Sturmian bounds for He₃H₅¹⁰⁺ as a piece of the face-centred cubic lattice

Nuclei 1–8, of charges 2, 1, 1, 1, 2, 1, 1, 2, are fixed at (0,0,1), (0,1,0), (1,0,0), (1,2,0), (1,3,1), (2,1,0), (2,2,1) and (3,1,1), in units of 1/√2. An electron in ℝ³, at distances r₁, …, r₈ from them, has H = −½Δ − 2/r₁ − 1/r₂ − 1/r₃ − 1/r₄ − 2/r₅ − 1/r₆ − 1/r₇ − 2/r₈ in atomic units. We enclose its ground energy E.

Bounds are rounded outwards (lower ones down, upper ones up), and the ratios Mv/v up for E's lower bound and down for its upper one. Gaps and percentages of −E come from the printed bounds.

The point group Cs makes the sites within {2,3}, {4,6} and {5,8} equivalent. The table gives the distances Rᵢⱼ, the potential of the other charges Zⱼ, and ⟨H⟩ (rounded up) in each nucleus's own 1s orbital. Distances, overlaps and matrices are shown rounded, but used unrounded.
site | to 1 | to 2 | to 3 | to 4 | to 5 | to 6 | to 7 | to 8 | Σ Zⱼ/Rᵢⱼ | 1s energy
1 | 0 | 1 | 1 | 1.73 | 2.24 | 1.73 | 2 | 2.24 | 5.44 | −7.32
2 | 1 | 0 | 1 | 1 | 1.73 | 1.41 | 1.73 | 2.24 | 7.33 | −6.46
4 | 1.73 | 1 | 1.41 | 0 | 1 | 1 | 1 | 1.73 | 8.02 | −6.86
5 | 2.24 | 1.73 | 2.24 | 1 | 0 | 1.73 | 1 | 2 | 5.50 | −7.37
7 | 2 | 1.73 | 1.73 | 1 | 1 | 1 | 0 | 1 | 8.15 | −6.87
Site 5 gives E ≤ −7.37, and merging all 11 units of charge gives E ≥ −60.5.

In the inner product of −½Δ + k²/2, k/rᵢ = Σₙ Pᵢₙ/n, where Pᵢₙ projects on the n² Sturmians of shell n about site i (hydrogen orbitals, all with exponent k). So H ≥ −k²/2 exactly when K = Σ ZᵢPᵢₙ/n is at most k (Birman–Schwinger). Past shell N, replacing 1/n by 1/(N+1) raises K and gives a lower bound on E, while replacing it by 0 gives an upper bound. As Σₙ Pᵢₙ = 1, either leaves a finite matrix.

For N = 1, K ≤ 5.5 + ½Σ ZᵢPᵢ₁, and that sum's nonzero eigenvalues are those of Mᵢⱼ = S(Rᵢⱼ)Zⱼ, with the overlap S(R) = (1+kR)e^(−kR). For a positive v, the top one lies between the least and greatest (Mv)ᵢ/vᵢ (Collatz–Wielandt). At k = 6.6, S(1) = 0.010, S(1.41) = 0.00091 and the rest are under 0.0005. Here are M, with its columns summed over equivalent sites, and a v:
M | 1 | 2,3 | 4,6 | 5,8 | 7 | v | Mv/v
1 | 2 | 0.021 | <0.001 | <0.001 | <0.001 | 1 | 2.021
2 | 0.021 | 1.010 | 0.011 | <0.001 | <0.001 | 1 | 1.043
4 | <0.001 | 0.011 | 1.010 | 0.021 | 0.010 | 1 | 1.054
5 | <0.001 | <0.001 | 0.010 | 2.000 | 0.010 | 1 | 2.022
7 | <0.001 | <0.001 | 0.021 | 0.041 | 1 | 1 | 1.063
So K ≤ 5.5 + 2.022/2 ≤ 6.6, and E ≥ −21.78.
For the upper bound, K ≥ Σ ZᵢPᵢ₁. At k = 2.6, S(1) = 0.267, S(1.41) = 0.118, S(1.73) = 0.061, S(2) = 0.034 and S(2.24) = 0.020. Here are M, with its columns summed over equivalent sites, and a v:
M | 1 | 2,3 | 4,6 | 5,8 | 7 | v | Mv/v
1 | 2 | 0.535 | 0.122 | 0.081 | 0.034 | 4 | 2.658
2 | 0.535 | 1.267 | 0.386 | 0.163 | 0.061 | 3 | 2.846
4 | 0.122 | 0.386 | 1.267 | 0.657 | 0.267 | 4 | 2.766
5 | 0.041 | 0.081 | 0.328 | 2.068 | 0.267 | 5 | 2.626
7 | 0.068 | 0.122 | 0.535 | 1.070 | 1 | 4 | 3.031
So K reaches 2.626 ≥ 2.6, and E ≤ −3.38.

More shells, with k tuned, give these bounds in interval arithmetic. Only functions invariant under Cs are needed, as the ground state is positive.
N | functions | tail 11/(N+1) | lower | upper | gap/(−E) | time
1 | 5 | 11/2 | −21.2 | −3.5 | 199% | 20 ms
2 | 23 | 11/3 | −12.7 | −5.4 | 82% | 20 ms
3 | 62 | 11/4 | −9.83 | −7.07 | 31% | 20 ms
4 | 130 | 11/5 | −9.14 | −8.20 | 11% | 40 ms
6 | 385 | 11/7 | −8.96 | −8.83 | 1.5% | 0.1 s
8 | 852 | 11/9 | −8.931 | −8.888 | 0.48% | 0.6 s
10 | 1595 | 1 | −8.923 | −8.900 | 0.26% | 2.5 s
From N = 6 to 10 the gap falls like N^−3.4. The upper bound passes site 5's −7.37 by N = 4. An uncertified Ritz calculation in 407 Gaussians gives −8.914.

A cut only misprices the weight beyond it. Here, uncertified, are the N = 10 trial state's weights ⟨Pᵢₙ⟩ in percent, the Gaussians' ⟨1/rᵢ⟩ = −∂E/∂Zᵢ, and the same derivative of the N = 2 lower bound.
site | n=1 | 2 | 3 | 4 | 5 | 6 | n>6 | ⟨1/rᵢ⟩ | at N=2
1 | 4.6 | 9.6 | 18.8 | 26.5 | 24.2 | 11.4 | 4.9 | 0.739 | 2.12
2 | 6.5 | 19.3 | 29.3 | 25.5 | 12.9 | 3.4 | 3.1 | 0.888 | 1.63
4 | 17.5 | 34.9 | 30.2 | 12.2 | 2.9 | 0.9 | 1.4 | 1.21 | 1.66
5 | 8.3 | 16.2 | 26.6 | 26.8 | 14.7 | 4.4 | 3.0 | 0.905 | 2.96
7 | 19.0 | 34.6 | 29.1 | 10.9 | 3.9 | 1.3 | 1.2 | 1.24 | 1.70
So ⟨−½Δ⟩ ≈ −8.914 + 2×0.739 + 2×0.888 + 2×1.21 + 4×0.905 + 1.24 ≈ 1.6. Cutting only some sites from 8 shells to 2 drops the lower bound from −8.931 to −9.951 for {5,8} (11% of −E), −9.490 for {1} (6.3%), −9.294 for {2,3} (4.1%), −9.068 for {4,6} (1.5%) and −8.995 for {7} (0.72%).

Multiplying every length by t, at N = 8, with the nuclear repulsion U ≥ 35.86/t:
t | E | gap/(−E) | E + U at least
0.25 | [−24.664, −24.646] | 0.073% | 118
0.5 | [−15.341, −15.318] | 0.15% | 56.3
0.75 | [−11.247, −11.215] | 0.29% | 36.5
1 | [−8.931, −8.888] | 0.48% | 26.9
1.25 | [−7.442, −7.378] | 0.87% | 21.2
1.5 | [−6.415, −6.317] | 1.6% | 17.4
2 | [−5.22, −4.91] | 6.3% | 12.7
E rises with t (Lieb–Simon), so each row's lower bound holds out to the next, starting from −60.5 at t = 0. That keeps E + U above He⁺'s −2 for all t ≤ 2.